N-representability conditions along a potential curve: starting from 6 electrons in 5 orbitals of the molecule C[SiH2]OF with its C–Si bond stretched to 2.70 Å

We compare three geometries.
A. The molecule CH₅FOSi (SMILES C[SiH2]OF), with its C–Si bond stretched from 1.89 to 2.70 Å. Bond lengths in Å: C–H6 1.09.
B. The molecule CH₅FOSi, with its C–Si bond stretched from 1.89 to 3.90 Å. Bond lengths in Å: C–H6 1.09.
C. The molecule CH₅FOSi, with its C–Si bond stretched from 1.89 to 4.80 Å. Bond lengths in Å: C–H6 1.09.

We keep 6 electrons in 5 localized RHF/6-31G orbitals, and freeze the other 36. Filled in the mean field: 1 = σ(C–H6), 2 = p(O), 3 = σ(C–Si). Empty: 4 = σ*(C–Si), 5 = σ*(C–H6).

H = Σ h_pq E_pq + ½ Σ (pq|rs)(E_pq E_rs − δ_qr E_ps), where E_pq = a_p†a_q + b_p†b_q, and a and b annihilate up and down electrons. Our bounds are for this finite model, defined by these rounded integrals, with h_pq = h_qp, (pq|rs) = (qp|rs) = (rs|pq) and all others zero. Repulsion integrals under 12 were replaced by their mean field. All energies are in millihartree. H leaves out the nuclear repulsion and the frozen electrons' energy, which change with the geometry, so only the gaps can be compared between geometries. Each integral is given at A/B/C.
h11 = −2304/−2153/−2074, h22 = −2021/−1925/−1882, h33 = −1901/−1560/−1462, h44 = −1677/−1560/−1489, h55 = −1416/−1273/−1196, h12 = 2/0/−1, h13 = −72/−20/15, h14 = −38/−25/0, h15 = −127/−90/−79, h23 = −9/−20/−19, h24 = −9/−12/−15, h34 = −180/−161/−169, h35 = −37/−39/−44, h45 = −36/−52/−61
(11|11) = 683/687/687, (11|22) = 139/110/95, (11|33) = 338/277/249, (11|44) = 345/332/326, (11|55) = 632/633/632, (22|22) = 765/761/759, (22|33) = 200/185/182, (22|44) = 231/200/185, (22|55) = 137/108/94, (33|33) = 428/329/306, (33|44) = 401/329/303, (33|55) = 334/270/242, (44|44) = 406/360/341, (44|55) = 343/325/318, (55|55) = 634/633/632
(13|13) = 17/16/15, (14|14) = 20/23/24, (15|15) = 157/157/157, (24|24) = 14/15/15, (34|34) = 123/138/150, (35|35) = 14/0/0, (45|45) = 17/17/17
(11|13) = 0/0/−12, (11|23) = −14/−20/−22, (11|24) = −20/−26/−29, (11|34) = 125/145/155, (11|35) = 25/28/30, (22|23) = 0/16/18, (22|24) = 75/79/82, (22|34) = −45/−55/−61, (33|13) = 21/13/0, (33|14) = 19/13/0, (33|15) = 63/45/39, (33|24) = −20/−17/−14, (33|34) = 39/0/0, (44|13) = 16/12/0, (44|14) = 15/0/0, (44|15) = 75/71/70, (44|24) = −17/−18/−19, (44|34) = 47/53/59, (55|13) = 0/−13/−15, (55|15) = −19/−20/−21, (55|23) = −14/−19/−21, (55|24) = −20/−25/−28, (55|34) = 125/140/149, (55|35) = 20/24/28
(13|14) = 18/18/18, (13|15) = 14/16/17, (13|45) = 13/12/0, (14|45) = 15/16/16, (15|34) = 44/44/44, (23|34) = −13/−18/−20, (24|34) = 0/−12/−16, (35|45) = 14/12/0

We want one set of conditions that bounds the energy E of the lowest singlet well at all three geometries. Which are needed where? The variational 2-RDM (two-electron reduced density matrix) lower bound, or bootstrap, is a semidefinite program. Its unknowns are the one- and two-body moments (expectation values), and it minimizes ⟨H⟩ under conditions that the true state meets. The moments that it finds, the minimizer, need not be those of any state. They can be taken real, and averaged over spin rotations. We start with the sum rules ⟨N⟩ = 6, ⟨E_pq N⟩ = 6⟨E_pq⟩ and ⟨S²⟩ = 0, and with ⟨O†O⟩ ≥ 0 for every O that removes two electrons (the P condition), adds two (Q) or moves one (G). At each step we try further conditions, going on to larger ones, up to a limit, if none gains much. We shortlist them by their results, and from that list keep the cheapest that lowers the largest gap at least half as much as the best.

For orbital 1, say, α1 = a1†a1, β1 = b1†b1, α1′ = 1 − α1, n1 = E11, m1 = 2 − n1, and d1 projects on double occupation. Numbers are computed in floating point unless they are called proved. Proved bounds are rounded outwards. Unproved energies and gains can be off by 1 in their last digit, as we round them so that they add up. Working uses the printed numbers, an expectation value given without working uses the unrounded moments, and a 0 may be a small number rounded.

The upper bounds come from trial states. Their main configurations are given as the number of electrons in each orbital, with their weights rounded down.
At A, the lowest singlet eigenvector is at −7946.679, with 22200 94.6%, 22020 4.2%, 02202 0.75%, 12111 0.21%, 02022 0.04%, 21120 0.02%.
At B, the lowest singlet eigenvector is at −7324.152, with 22200 81.2%, 22020 16.4%, 22110 0.84%, 02202 0.65%, 21120 0.33%, 12111 0.16%.
At C, the lowest singlet eigenvector is at −7104.143, with 22200 77.7%, 22020 19.4%, 22110 1.1%, 02202 0.62%, 21120 0.45%, 22011 0.18%.

Step 1. P, Q and G leave gaps of 0.903, 1.528 and 0.979.

We look at A. We show a few of the moments, rounded, in units of 10⁻⁴. We mostly pick ones that differ a lot from the trial state's, or that a test below depends on.
moment | meaning | trial state | minimizer
m1m3 | holes in σ(C–H6) times holes in σ(C–Si) | 41 | 83
m1n4 | holes in σ(C–H6) times electrons in σ*(C–Si) | 48 | 88
m3n5 | holes in σ(C–Si) times electrons in σ*(C–H6) | 42 | 83
n4n5 | electrons in σ*(C–Si) times electrons in σ*(C–H6) | 40 | 84
E41² | a pair from σ(C–H6) to σ*(C–Si) | −222 | −434
E31E54 | electrons from σ(C–H6) to σ(C–Si) and from σ*(C–Si) to σ*(C–H6) | −164 | −273
E41E53 | electrons from σ(C–H6) to σ*(C–Si) and from σ(C–Si) to σ*(C–H6) | 355 | 80
Against the trial state, the minimizer changes the terms of H that move no electrons by +1.09. Among the others, it saves most on moving two electrons from σ(C–H6) and σ(C–Si) to σ*(C–Si) and σ*(C–H6) (−0.75), then a pair from σ(C–H6) to σ*(C–Si) (−0.42), then a pair from σ(C–Si) to σ*(C–H6) (−0.40).

To find the numbered tests, we scan thousands of simple inequalities at the minimizer, and pick a few that it breaks, favouring short ones with a large estimated gain.

Erdahl's T2 condition is ⟨O†O + OO†⟩ ≥ 0 for any sum O of products of a creator followed by two annihilators. The three-body terms cancel.
(1) This tests the amplitude for moving a pair from σ(C–H6) to σ(C–Si) with the T2 operators u = b1†a1a5, v = b1†a3a4 and w = b3†a1a4, writing (u,v) for ⟨u†v + vu†⟩.
(u,u) = ⟨α1β1′α5 + α1′β1α5′⟩ = ⟨α1′ − α1′β1′ − α1′α5 + β1′α5⟩ = 97 − 87 − 96 + 86 = 0
(v,v) = ⟨β1′α3α4 + β1α3′α4′⟩ = ⟨α3′ − β1′α3′ + β1′α4 − α3′α4⟩ = 450 − 24 + 25 − 449 = 2
(w,w) = ⟨α1β3′α4 + α1′β3α4′⟩ = ⟨α1′ − α1′β3′ − α1′α4 + β3′α4⟩ = 97 − 24 − 19 + 441 = 495
(u,v) = ⟨a1†a5†a4a3⟩ = 0
(u,w) = ⟨−a5†b3†b1a4⟩ = 41
(v,w) = ⟨−a3†b3†b1a1⟩ = −63
For O = 7u − 7v − w, (O,O) = 49(0) + 49(2) + 495 − 98(0) − 14(41) + 14(−63) = −863, which is impossible. The trial state gives 132.

We look at B.
moment | meaning | trial state | minimizer
d4 | σ*(C–Si) doubly occupied | 1695 | 1707
m1m3 | holes in σ(C–H6) times holes in σ(C–Si) | 84 | 172
n4n5 | electrons in σ*(C–Si) times electrons in σ*(C–H6) | 96 | 186
E31E54 | electrons from σ(C–H6) to σ(C–Si) and from σ*(C–Si) to σ*(C–H6) | −295 | −622
E41E53 | electrons from σ(C–H6) to σ*(C–Si) and from σ(C–Si) to σ*(C–H6) | 95 | −393
Against the trial state, the minimizer changes the terms of H that move no electrons by +1.70. Among the others, it saves most on moving two electrons from σ(C–H6) and σ(C–Si) to σ*(C–Si) and σ*(C–H6) (−1.04), then a pair from σ(C–H6) to σ*(C–H6) (−0.96), then a pair from σ(C–H6) to σ*(C–Si) (−0.74).

(2) This tests the amplitude for moving two electrons from σ(C–H6) and σ*(C–Si) to σ(C–Si) and σ*(C–H6) with the T2 operators u = b4†a3a4, v = b5†a1a5 and w = b5†a1a4.
(u,u) = ⟨α3α4β4′ + α3′α4′β4⟩ = ⟨α4 − α3′α4 + α3′β4 − α4β4⟩ = 1758 − 1738 + 1694 − 1707 = 7
(v,v) = ⟨α1α5β5′ + α1′α5′β5⟩ = ⟨α5 − α1′α5 + α1′β5 − α5β5⟩ = 109 − 103 + 96 − 95 = 7
(w,w) = ⟨α1α4β5′ + α1′α4′β5⟩ = ⟨α4 − α1′α4 + α1′β5 − α4β5⟩ = 1758 − 43 + 96 − 52 = 1759
(u,v) = 0
(u,w) = ⟨−a3†b5†b4a1⟩ = 139
(v,w) = ⟨a5†a4 − a5†a4α1′ − a5†a4β5⟩ = 102 − 4 − (−5) = 103
For O = 11u + 8v − w, (O,O) = 121(7) + 64(7) + 1759 + 176(0) − 22(139) − 16(103) = −1652, which is impossible. The trial state gives 684. Mixing in 1652/2336 ≈ 71% of the trial state would repair it, so alone it can close at most that much of the gap.

We look at C.
moment | meaning | trial state | minimizer
m1m3 | holes in σ(C–H6) times holes in σ(C–Si) | 90 | 227
m1n4 | holes in σ(C–H6) times electrons in σ*(C–Si) | 95 | 234
E41² | a pair from σ(C–H6) to σ*(C–Si) | −146 | −380
E41E13 | electrons from σ(C–H6) to σ*(C–Si) and from σ(C–Si) to σ(C–H6) | 3 | −51
E41E53 | electrons from σ(C–H6) to σ*(C–Si) and from σ(C–Si) to σ*(C–H6) | 206 | −117
Against the trial state, the minimizer changes the terms of H that move no electrons by +0.97. Among the others, it saves most on moving two electrons from σ(C–H6) and σ(C–Si) to σ*(C–Si) and σ*(C–H6) (−1.43), then a pair from σ(C–H6) to σ*(C–Si) (−0.56).

T1 is like T2, but for products of three annihilators.
(3) This tests the amplitude for moving an electron from σ(C–Si) to σ*(C–Si) with the T1 operators u = a1b4a5, v = a1a5b5 and w = b1a3a5.
(u,u) = ⟨α1β4α5 + α1′β4′α5′⟩ = ⟨α1′ − α1′β4 − α1′α5 + β4α5⟩ = 99 − 60 − 98 + 68 = 9
(v,v) = ⟨α1α5β5 + α1′α5′β5′⟩ = ⟨α1′ − α1′α5 − α1′β5 + α5β5⟩ = 99 − 98 − 90 + 89 = 0
(w,w) = ⟨β1α3α5 + β1′α3′α5′⟩ = ⟨α5 + β1′α3′ − β1′α5 − α3′α5⟩ = 108 + 59 − 90 − 65 = 12
(u,v) = ⟨b5†b4α1′ − b5†b4α5⟩ = 3 − (−4) = 7
(u,w) = ⟨−a1†b4†b1a3⟩ = 15
(v,w) = ⟨a1†b5†b1a3⟩ = −5
For O = u − v − w, (O,O) = 9 + 0 + 12 − 2(7) − 2(15) + 2(−5) = −33, which is impossible. The trial state gives 16.3.

Braces limit O to some orbitals. Three sets in braces give the orbitals for each of O's three factors. Doublet or quartet limits O to that spin. We can ask that a few orbitals have a positive reduced density matrix, with only the electron numbers and spins that the other orbitals can complete. Its higher moments are new unknowns, shared with any other condition on those orbitals.
A condition's cost is its number of Lagrange multipliers: one for an equation or inequality, and r(r + 1)/2 for each spin block with r rows, which makes 1000 for P, Q and G. Its gain is the rise in the bound when we add it and solve again.
To search for good orbitals for a type of condition, we estimate the gains of many choices at one geometry, solve with up to three of the most promising, and list the best at that geometry. Other candidates may just take the orbitals of a numbered test. In all we solve with 14 conditions, and list 10.
condition | cost | gain at A | gain at B | gain at C | largest gap
(1) alone | 1 | 0.285 | 0.152 | 0.000 | 1.376
(2) alone | 1 | 0.040 | 0.347 | 0.002 | 1.181
quartet T2 on {1,2} | 3 | 0.000 | 0.000 | 0.000 | 1.528
(2) with any coefficients | 6 | 0.052 | 0.384 | 0.028 | 1.144
quartet T2 on {1,3,4,5}†{1,5}{4,5} | 78 | 0.499 | 1.015 | 0.565 | 0.513
density matrix of {1,4,5} | 91 | 0.499 | 0.871 | 0.429 | 0.657
doublet T1 on {4,5}{1,3,5}{1,3,5} | 120 | 0.674 | 1.077 | 0.555 | 0.451
doublet T1 on {3,4}{3,5}{1,4,5} | 120 | 0.473 | 0.808 | 0.361 | 0.720
(3) for every choice of orbitals | 120 | 0.000 | 0.080 | 0.134 | 1.448
T1 on {4,5}{1,3,5}{1,3,5} | 130 | 0.674 | 1.077 | 0.555 | 0.451
We keep quartet T2 on {1,3,4,5}†{1,5}{4,5}, and the gaps become 0.404, 0.513 and 0.414.

Step 2. The largest gap is at B. The unit is now 10⁻⁵.
moment | meaning | trial state | minimizer
m1m3 | holes in σ(C–H6) times holes in σ(C–Si) | 840 | 2202
m1n4 | holes in σ(C–H6) times electrons in σ*(C–Si) | 898 | 2292
m1n5 | holes in σ(C–H6) times electrons in σ*(C–H6) | 3486 | 3595
E31E54 | electrons from σ(C–H6) to σ(C–Si) and from σ*(C–Si) to σ*(C–H6) | −2951 | −3859
E41E53 | electrons from σ(C–H6) to σ*(C–Si) and from σ(C–Si) to σ*(C–H6) | 946 | −57

(4) This tests the amplitude for moving an electron from σ*(C–Si) to σ*(C–H6) with the T2 operators u = b3†a1a5, v = b1†a3a4 and w = b3†a1a4.
(u,u) = ⟨α1β3′α5 + α1′β3α5′⟩ = ⟨α1′ − α1′β3′ − α1′α5 + β3′α5⟩ = 976 − 580 − 943 + 604 = 57
(v,v) = ⟨β1′α3α4 + β1α3′α4′⟩ = ⟨α3′ − β1′α3′ + β1′α4 − α3′α4⟩ = 17381 − 580 + 586 − 17312 = 75
(w,w) = ⟨α1β3′α4 + α1′β3α4′⟩ = ⟨α1′ − α1′β3′ − α1′α4 + β3′α4⟩ = 976 − 580 − 560 + 16871 = 16707
(u,v) = 0
(u,w) = ⟨−a5†a4α1′ + a5†a4β3′⟩ = −68 + 1007 = 939
(v,w) = ⟨−a3†b3†b1a1⟩ = −500
For O = 15u − 6v − w, (O,O) = 225(57) + 36(75) + 16707 − 180(0) − 30(939) + 12(−500) = −1938, which is impossible. The trial state gives 2450.

(5) This tests the amplitude for moving an electron from σ*(C–Si) to σ*(C–H6) with the T1 operators u = a1b4a5, v = a1a4b4 and w = a3a5b5.
(u,u) = ⟨α1β4α5 + α1′β4′α5′⟩ = ⟨α1′ − α1′β4 − α1′α5 + β4α5⟩ = 976 − 586 − 943 + 626 = 73
(v,v) = ⟨α1α4β4 + α1′α4′β4′⟩ = ⟨α1′ − α1′α4 − α1′β4 + α4β4⟩ = 976 − 560 − 586 + 17006 = 16836
(w,w) = ⟨α3α5β5 + α3′α5′β5′⟩ = ⟨α3′ − α3′α5 − α3′β5 + α5β5⟩ = 17381 − 590 − 604 + 839 = 17026
(u,v) = ⟨a5†a4α1′ − a5†a4β4⟩ = 68 − 1044 = −976
(u,w) = ⟨−a3†b5†b4a1⟩ = 660
(v,w) = 0
For O = 20u + v − w, (O,O) = 400(73) + 16836 + 17026 + 40(−976) − 40(660) − 2(0) = −2378, which is impossible. The trial state gives 9595. So alone it can close at most 2378/11973 ≈ 20% of the gap.

T2′ extends T2 by letting each of its two squares add its own single annihilators, on any of the same orbitals, to O.
We solve with 23 conditions, and list 12.
condition | cost | gain at A | gain at B | gain at C | largest gap
(5) alone | 1 | 0.018 | 0.006 | 0.000 | 0.507
quartet T2 on {1,2} | 3 | 0.000 | 0.000 | 0.000 | 0.513
(4) with any coefficients | 6 | 0.010 | 0.007 | 0.003 | 0.506
doublet T1 on {1,4,5} | 36 | 0.060 | 0.039 | 0.024 | 0.474
quartet T2 on {4,5}†{1,4,5}{3,4,5} | 78 | 0.086 | 0.076 | 0.060 | 0.437
T2′ on {1}†{3,4}{1,3,4} | 111 | 0.000 | 0.001 | 0.015 | 0.512
T2′ on {1,3}†{5}{1,3} | 115 | 0.090 | 0.006 | 0.000 | 0.507
doublet T1 on {1,4}{1,5}{3,4,5} | 120 | 0.198 | 0.262 | 0.179 | 0.251
quartet T2 on {1,4,5}†{1,5}{3,4,5} | 120 | 0.220 | 0.202 | 0.153 | 0.311
T1 on {1,4}{1,5}{3,4,5} | 130 | 0.198 | 0.262 | 0.179 | 0.251
T1 on {1,3,4,5} | 220 | 0.267 | 0.341 | 0.251 | 0.172
quartet T2 on {1,3,4,5} | 300 | 0.274 | 0.326 | 0.254 | 0.187
We keep doublet T1 on {1,4}{1,5}{3,4,5}, and the gaps become 0.206, 0.251 and 0.235.

Step 3. The largest gap is at B. The unit is now 10⁻⁴.
moment | meaning | trial state | minimizer
m1m3 | holes in σ(C–H6) times holes in σ(C–Si) | 84 | 221
m1n4 | holes in σ(C–H6) times electrons in σ*(C–Si) | 90 | 233
n4n5 | electrons in σ*(C–Si) times electrons in σ*(C–H6) | 96 | 240
E23E43 | electrons from σ(C–Si) to p(O) and from σ(C–Si) to σ*(C–Si) | 28 | 67
E51E43 | electrons from σ(C–H6) to σ*(C–H6) and from σ(C–Si) to σ*(C–Si) | −674 | −703

We solve with 9 conditions, and list 5.
condition | cost | gain at A | gain at B | gain at C | largest gap
density matrix of {1,3,5} | 91 | 0.018 | 0.045 | 0.067 | 0.206
doublet T1 on {1,3,4,5} | 210 | 0.069 | 0.079 | 0.072 | 0.172
T1 on {1,3,4,5} | 220 | 0.069 | 0.079 | 0.072 | 0.172
quartet T2 on {1,3,4,5} | 300 | 0.087 | 0.079 | 0.083 | 0.172
quartet T2 on {2,3,4,5}†{1,4,5}{3,4,5} | 300 | 0.072 | 0.108 | 0.108 | 0.143
We keep doublet T1 on {1,3,4,5}, and the gaps become 0.137, 0.172 and 0.163.

The non-parallelity error, the largest gap less the smallest, has gone from 0.625 to 0.035. For comparison, P, Q and G would leave 0.105, 0.091 and 0.078 with all of T1 at a cost of 875, or 0.002, 0.003 and 0.002 with all of T2′ at a cost of 10455.

For the conditions that we kept, the Lagrange multipliers write H as a constant plus terms with nonnegative expectation values (a sum-of-squares certificate, too long to print). Rounding them and the trial states, checking in exact arithmetic and rounding the result outwards proves −7946.817 ≤ E(A) ≤ −7946.679, −7324.325 ≤ E(B) ≤ −7324.152 and −7104.307 ≤ E(C) ≤ −7104.143.
Evaluating the certificate in the trial state shows where the remaining gap at B is, rounded so as to add up: 0.008 in P, 0.024 in Q, 0.088 in G, 0.015 in quartet T2 on {1,3,4,5}†{1,5}{4,5} and 0.037 in doublet T1 on {1,3,4,5}. The other condition has under 0.001.